Four neutrons in the 0f7/2 shell with an attraction in J = 6 pairs alone: bounds on the lowest I = 4 level

Four neutrons occupy one j = 7/2 orbit, a finite basis of 8 states. In MeV,
H = −n₆,
where n_J counts the pairs of angular momentum J = 0, 2, …, 6. The lowest level thus has as many J = 6 pairs as its quantum numbers permit. Bound E, the lowest of the two levels with total spin I = 4.

Bounds are rounded outwards (lower ones down, upper ones up). Gaps and percentages come from the printed numbers.

⟨H⟩ depends only on the mean n_J ≥ 0, so minimizing it under any conditions that every state obeys bounds E from below. There are 4·3/2 = 6 pairs, so E ≥ 6·(−1) = −6. Written as a sum over pairs, I² fixes X = 6 n₂ + 20 n₄ + 42 n₆ at I(I + 1) + 4·2·j(j + 1) = 20 + 126 = 146. These sum rules give −3.48, at n₀ = 53/21 and n₆ = 73/21.

The square of the rank-k multipole operator (k = 2, …, 7) can't be negative. Recoupled into pairs, it is G_k = 4 + 2 Σ R_k(J) n_J ≥ 0, with R_k(J) = −8{7/2 7/2 J; 7/2 7/2 k} (a 6j symbol). With v particles unpaired (the seniority), the quasi-spin Casimir gives n₀ = (4 − v)(6 − v)/16. The levels divide into 1 with v = 2 and 1 with v = 4, so n₀ ≤ 1/2.

Of these 7 inequalities the minimum violates four. Each step imposes the violated one that raises the bound most. Bounds come from the unrounded minima.
1. G₃ = 4 − (462 n₀ + 22 n₂ − 202 n₄ + 238 n₆)/231 is −4.63 there. Imposing G₃ ≥ 0 gives E ≥ −3.11, at n₀ ≈ 0.277, n₂ ≈ 2.62 and n₆ ≈ 3.10. In its place, n₀ ≤ 1/2 would give −3.14, G₇ (which was −1.1) would give −3.29 and G₅ (which was −1.9) would give −3.38.
Now all 7 hold. The linear program's multipliers give a certificate, in which no term after the first is negative in this sector. Using Σ n_J = 6,
H = −3322/1071 + (43/153) n₄ + (11/136) G₃ − (55/2142) (X − 146) ≥ −3322/1071.
Leaving out one group at a time, the linear program falls to −3.14 without the odd-rank G_k, and can spare seniority or the even-rank G_k.

Trial states in this sector bound E from above. The one of seniority 2, with n_J ≈ 0.50, 0.83, 2.50, 2.17, gives E ≤ −2.16. The best I = 4 vector in 5 determinants (20 ms), with n_J ≈ 0, 2.33, 1.00, 2.67, gives E ≤ −2.666. (A state of greatest G₂ does as well, to two decimals.) The best vector's excess of 0.444 MeV over −3.11 comes from the certificate's terms (multiplier times value in the unrounded state), led by (43/153)·1.00 for n₄ (63%) and (11/136)·1.90 for G₃ (35%). The other 2% is rounding.

For O of the form a†a†a† (T1) or a†a†a (T2), the three-body terms of O†O + OO† ≥ 0 cancel, which leaves 16 matrix conditions on the n_J, of size ≤ 4. Step 1 violates six, above all T2 at rank 1/2. That one implies −16 n₀ + 3 n₂ + 38 n₄ − 15 n₆ ≥ 0, where step 1 has −43, and this cut alone gives −2.72. With all 16, a minimum (uncertified) has n_J ≈ 0.00, 2.37, 0.94, 2.69.
conditions | E ≥ | gap | time
sum rules | −3.48 | 81% | <1 ms
linear program | −3.11 | 44% | 2 ms
+ T1 | −2.71 | 4.4% | 20 ms
+ T2 | −2.689 | 2.3% | 30 ms
Gaps to the upper bound are shares of the 1 MeV spread of the pair energies. So −2.689 ≤ E ≤ −2.666 MeV, with the lower bound from the T2 row, whose own certificate isn't printed.

Nearby spins have these numbers of levels, two lower bounds and upper bound.
I | levels | linear program | + T1, T2 | E ≤
0 | 1 | −2.17 | −2.17 | −2.16
2 | 2 | −2.75 | −2.17 | −2.16
4 | 2 | −3.11 | −2.69 | −2.66
5 | 1 | −3.34 | −2.93 | −2.36
6 | 1 | −3.45 | −3.17 | −3.16
8 | 1 | −4.28 | −3.85 | −3.84
The ground state lies at or below −3.84. Run on all 6 possible spins, the linear program proves that it has I = 8, the least bound among the rest being −3.45 at I = 6.